Klein–Gordon levels of a kaon bound to a uniformly charged O nucleus, from both sides

In the continuum in three dimensions (ħ = c = 1, unit mass), (E − V)²ψ = (1 − ∇²)ψ with V = −0.0584(3 − r²/59.29)/15.4 for r < 7.7 and −0.0584/r beyond. This models a fixed nucleus with Z = 8, with rounded parameters and no other forces, and mc² is taken as 493.7 MeV. Bound the lowest positive E for ℓ = 0 and ℓ = 1. Errors are relative to the binding energy 1 − E.

Bounds are rounded outwards (lower ones down, upper ones up). Errors come from the printed numbers.

In each sector, and for any φ(r), completing a square gives 1 − ∇² ≥ M = 1 + φ′ + (2ℓ + 2)φ/r − φ². A solution needs (E − V)² ≥ M somewhere, and V ≤ 0, so E ≥ inf L with L = V + √M. From above, a trial energy E < 1 is at or above the level once ⟨(E − V)²⟩ ≥ 1 + ⟨p²⟩ in some state, so any reduced radial function u gives E ≤ ⟨V⟩ + √(1 + ⟨p²⟩ − ⟨V²⟩ + ⟨V⟩²). From a simple start, and with coefficients from convex optimization, each step adds the term that does best and can be rounded and proved in interval arithmetic, with near ties going to the shorter formula. A few of the others, picked by rank, are compared with it, using unrounded and uncertified optima. The tables give L at a few radii, the lower bound's error, and the time to round and prove it. Errors are measured from the middle of a validated node count's interval.

Take ℓ = 0. As V ≥ −0.0584/r, N = ½ + √(0.25 − 0.00341056) ≈ 0.996578 gives E ≥ N/√(N² + 0.00341056) ≥ 0.99828 (10%).
1. With φ = 0.0585, M = 0.117/r + 0.99657775 and L ≥ 0.99828, tightest at r ≈ 7.7.
2. Adding r/√(25 + r²) removes 52% of the error. That gain would be 73% as large with e^(−0.2r) and 4.3% with r/(5 + r). The constant drops out. With φ = 0.057r/√(25 + r²), M = 1 + 0.171/√(25 + r²) − 0.003249r²/(25 + r²) − 0.057r²/(25 + r²)^(3/2) and L ≥ 0.998363, tightest at r ≈ 59.
A node count gives 0.99843983 < E < 0.99843984.
step | L(4) | L(13) | L(25) | L(44) | L(80) | error | time
1 | 1.00248 | 0.99829 | 0.99829 | 0.99829 | 0.99829 | 10% | 30 ms
2 | 1.000569 | 0.998444 | 0.998380 | 0.998364 | 0.998364 | 4.9% | 70 ms
u = r e^(−0.051r) has ⟨p²⟩ = 0.002601, ⟨V⟩ ≈ −0.0028443 and ⟨V²⟩ ≈ 0.0000120, so the root is about 1.0012977 and E ≤ 0.998454 (0.91%). u = r e^(−0.054√(r² + 25)) has ⟨p²⟩ ≈ 0.00269719, ⟨V⟩ ≈ −0.00290467 and ⟨V²⟩ ≈ 0.00001229, so the root is about 1.00134576 and E ≤ 0.9984411 (0.081%). The Schrödinger level, near 0.99844262 with its rest mass, is too high by about 0.18%.

Take ℓ = 1. As V ≥ −0.0584/r, N = ½ + √(2.25 − 0.00341056) ≈ 1.998863 gives E ≥ N/√(N² + 0.00341056) ≥ 0.999573467 (0.022%).
1. With φ = 0.0293, M = 0.1172/r + 0.99914151 and L ≥ 0.9995706, tightest at r = ∞.
2. Adding r/(25 + r²) removes 96% of the error. That gain would be 99% as large with r/(5 + r). With φ = 0.029203 + 0.00133r/(25 + r²), M = 0.116812/r + 0.999147184791 + 0.00665/(25 + r²) − 0.00007767998r/(25 + r²) − 0.0026617689r²/(25 + r²)² and L ≥ 0.99957344, tightest at r ≈ 76.
A node count gives 0.99957356231 < E < 0.99957356232.
step | L(20) | L(48) | L(80) | L(120) | L(200) | error | time
1 | 0.9995776 | 0.9995746 | 0.9995732 | 0.9995724 | 0.9995717 | 0.69% | 20 ms
2 | 0.99957383 | 0.99957347 | 0.99957345 | 0.99957346 | 0.99957347 | 0.029% | 0.1 s
u = r² e^(−0.029r) has ⟨p²⟩ = 0.000841, ⟨V⟩ ≈ −0.0008467070 and ⟨V²⟩ ≈ 0.0000009537, so the root is about 1.0004202933 and E ≤ 0.999573587 (0.0058%). u = r^2.01 e^(−0.0294r) has ⟨p²⟩ ≈ 0.00085578788, ⟨V⟩ ≈ −0.00085411534 and ⟨V²⟩ ≈ 0.00000096893, so the root is about 1.00042768278 and E ≤ 0.9995735675 (0.0012%).

Without the node counts, the best bounds above put the step from one of these levels to the next between 0.559 and 0.598 MeV.